A strict-correlation bound on the ground state of four electrons hopping on 8 sites in a row

A finite lattice model has four spin-½ electrons, at most two per site. The sites are at A 0, B 1, C 2, D 3, E 4, F 5, G 6, H 7. The Coulomb pair energy 60/r is rounded to w = 60, 30, 20, 15, 12, 10, 9 at distances r = 1, 2, 3, 4, 5, 6, 7. A pair on one site has w = 90. A uniform field, adding 12 per unit of the first coordinate, gives the rounded site energies v = A 0, B 12, C 24, D 36, E 48, F 60, G 72, H 84. With n_i counting the particles on site i, the Hamiltonian is Ĥ = T + Σ v_i n_i + W, where W is the total repulsion and T hops with amplitude −t = −20 along the bonds AB, BC, CD, DE, EF, FG, GH. E₀ is its lowest eigenvalue.

Bounds are rounded outwards (lower ones down, upper ones up). Gaps come from the printed numbers.

The pair energies are
   A  B  C  D  E  F  G  H
A 90 60 30 20 15 12 10  9
B    90 60 30 20 15 12 10
C       90 60 30 20 15 12
D          90 60 30 20 15
E             90 60 30 20
F                90 60 30
G                   90 60
H                      90

Upper bounds. Without hopping, a best configuration (list of occupied sites) is ABDG, with repulsion 60 + 20 + 10 + 30 + 12 + 20 = 152 and site energy 120, so E₀ ≤ 272. A trial vector from diagonalizing 784 states of least |S_z| gives E₀ ≤ 178.12, with ⟨n⟩ = A 1.09, B 0.67, C 0.33, D 0.47, E 0.41, F 0.32, G 0.47, H 0.23 (rounding makes them total 3.99). Gaps are relative to the 93.88 that hopping gains.

Lower bounds. For any potential u, Ĥ = (T + Σ (v_i + u_i) n_i) + (W − Σ u_i n_i). The first part describes free fermions, and is at least the sum of its lowest filled levels, which are rounded down here. The second is classical, and is at least its minimum over the 266 configurations.
1. Take u = 0. The filled levels sum to −2·19.64 + 2·3.06 = −33.16. The classical minimum is 113, at ACFH. So E₀ ≥ 79.84 (gap 105%).
2. Take u = −v, which leaves bare hopping. The filled levels sum to −2·37.59 − 2·30.65 = −136.48. The classical minimum is 152 + 120 = 272, at ABDG (tied with ACEH). So E₀ ≥ 135.52 (gap 45%).
3. Take the mean field of the trial occupations, Σ_{j≠i} w_ij ⟨n_j⟩ + 45⟨n_i⟩, rounded and shifted: u = (41, 66, 60, 46, 40, 34, 16, 0). The filled levels sum to 2·30.57 + 2·50.43 = 162.00. The classical minimum is 130 − 157 = −27, at ACEG. So E₀ ≥ 135.00 (gap 46%).
4. Maximize over u, which is Kohn–Sham theory with the strictly correlated functional, and round: u = (64, 77, 60, 45, 40, 29, 14, 0). The filled levels sum to 2·45.92 + 2·52.38 = 196.60. The classical minimum is 167 − 215 = −48, at ABDF (tied with ABDG, ABEG, ACEG and ACEH). So E₀ ≥ 148.60 (gap 31%).

Before u is rounded, mixtures of the free ground states and of the classical minima share one density, A 1.00, B 0.57, C 0.43, D 0.51, E 0.49, F 0.47, G 0.38, H 0.15 (uncertified). The determinant of the filled levels is itself a trial state, with energy at most 197.0. The gap of 29.52 has two sources: the trial vector lies 10.08 above step 4's sum of levels and 19.44 above its classical minimum. Eight of the vector's likeliest configurations are
configuration | repulsion W | Σu | W − Σu above its minimum | probability
ABDG | 60 + 20 + 10 + 30 + 12 + 20 = 152 | 200 | 0 | 0.109
ABEG | 60 + 15 + 10 + 20 + 12 + 30 = 147 | 195 | 0 | 0.081
ABDF | 60 + 20 + 12 + 30 + 15 + 30 = 167 | 215 | 0 | 0.068
ABDH | 60 + 20 + 9 + 30 + 10 + 15 = 144 | 186 | 6 | 0.046
AADG | 90 + 20 + 10 + 20 + 10 + 20 = 170 | 187 | 31 | 0.044
ACEG | 30 + 15 + 10 + 30 + 15 + 30 = 130 | 178 | 0 | 0.044
ABEH | 60 + 15 + 9 + 20 + 10 + 20 = 134 | 181 | 1 | 0.044
ABEF | 60 + 15 + 12 + 20 + 15 + 60 = 182 | 210 | 20 | 0.034

Changing the hopping, with u optimized anew and each gap relative to that hopping's gain:
t | E₀ ≥, with u = 0 | E₀ ≥, best u | E₀ ≤ | gap
1 | 136.8 | 266.47 | 270.85 | 381%
3 | 135.5 | 254.59 | 264.39 | 129%
10 | 120.7 | 211.27 | 232.12 | 52%
20 | 79.8 | 148.60 | 178.12 | 31%
30 | 27.4 | 85.63 | 119.36 | 22%
100 | −417.8 | −372.22 | −333.63 | 6.4%